Relaxation rate of a birth–death process with saturable gain

A count n = 0, 1, 2, … rises by one at rate b(n) = 2n/(n + 6) + 12(n + 1)/(n + 2) (saturating self-activation + saturable gain) and falls by one at rate d(n) = 0.1n(n + 6) + 2 min(n, 6) (recombination with an excess partner + service). Bound the generator's gap Δ, with no cut-off on n.

Bounds are rounded outwards (lower ones down, upper ones up), and the constant B in Hardy's inequality is rounded up. Percentages come from the printed bounds.

For any observable f, the differences f(n+1) − f(n) decay under a tridiagonal matrix whose row n is −d(n), a(n) = b(n) + d(n+1), −b(n+1). Constants drop out, so its lowest level is Δ. A positive trial vector with successive ratios v(n) gives Chen's Barta-type bound Δ ≥ inf κ(n), κ = a(n) − d(n)/v(n−1) − b(n+1)v(n).
With v = 1, κ = (2n⁵ + 43n⁴ + 352n³ + 1127n² + 360n − 3996)/[10(n + 7)(n + 3)(n + 6)(n + 2)] for n ≥ 6, and runs 29/70, 59/35, 7/3, 83/30, 3.11, 3.39, …. Its least value is at n = 0, so Δ ≥ 29/70.

From π(n+1)/π(n) = b(n)/d(n+1), the equilibrium π runs 0.056, 0.124, 0.184, 0.201, 0.172, 0.120, 0.070, 0.038, 0.019, 0.0090, 0.0039, …, with median 3. Hardy's inequality gives Δ ≥ 1/(4B), where B is the largest product of a tail's probability and the resistance Σ1/(πb) between it and the median. From the unrounded π, the largest on each side are 0.1804 × 1.542 for n ≤ 1 and 0.2624 × 1.023 for n ≥ 5. So Δ ≥ 1/(4 × 0.279) ≥ 0.896.

To force κ ≥ x, take p(n) = b(n+1)v(n) from the pivots p(n) = a(n) − x − b(n)d(n)/p(n−1). Long values of b, d and a are shown to five digits, but used unrounded:
n | b | d | a | p at x = 2.4, rounded down | at 2.41, up
0 | 6 | 0 | 8.7 | 6.3 | 6.29
1 | 58/7 | 2.7 | 486/35 | 7.934 | 7.92
2 | 9.5 | 5.6 | 18.2 | 9.094 | 9.073
3 | 154/15 | 8.7 | 334/15 | 10.04 | 10.02
4 | 10.8 | 12 | 26.3 | 10.99 | 10.96
5 | 862/77 | 15.5 | 30.395 | 12.2 | 12.16
6 | 11.5 | 19.2 | 32.6 | 12.1 | 12.04
7 | 458/39 | 21.1 | 6814/195 | 12.06 | 11.96
8 | 418/35 | 23.2 | 2621/70 | 12.06 | 11.87
9 | 666/55 | 25.5 | 2206/55 | 12.1 | 11.69
10 | 12.25 | 28 | 42.95 | 12.2 | 11.2
11 | 2734/221 | 30.7 | 45.971 | 12.44 | 9.652
12 | 262/21 | 33.6 | 49.176 | 13.07 | 3.335
13 | 1194/95 | 36.7 | 4994/95 | – | −88.15
As p(12) ≥ b(13), continue with v = 1. Then κ(13 + j) − 2.4 ≥ (2j⁵ + 149j⁴ + 4288j³ + 58501j² + 364260j + 746400)/[10(j + 15)(j + 20)(j + 19)(j + 16)] ≥ 0, so Δ ≥ 2.4. The pivot −88.15 shows that a finite block has a level at or below 2.41, so Δ ≤ 2.41.

The same two tests, with x optimized:
pivots kept | tail v | Δ ≥ | Δ ≤ | width over the best upper bound | seconds
3 | 51/50 | 1.75 | 4.57 | 117% | 0.2
5 | 11/10 | 2.12 | 3.29 | 49% | 0.2
8 | 21/20 | 2.382 | 2.61 | 9.5% | 0.2
10 | 1 | 2.4009 | 2.461 | 2.5% | 0.2
13 | 1 | 2.40272 | 2.4071 | 0.18% | 0.2
15 | 1 | 2.40292 | 2.40338 | 0.019% | 0.2
18 | 1 | 2.40295 | 2.40297 | <0.001% | 0.2

So 2.40295 ≤ Δ ≤ 2.40297, a width of under 0.001% of the upper bound. Hardy reaches 37% of that bound, and v = 1 reaches 17%. The test function n has ⟨b⟩/Var n ≈ 10.05/4.113, about 1.02 times that bound (uncertified).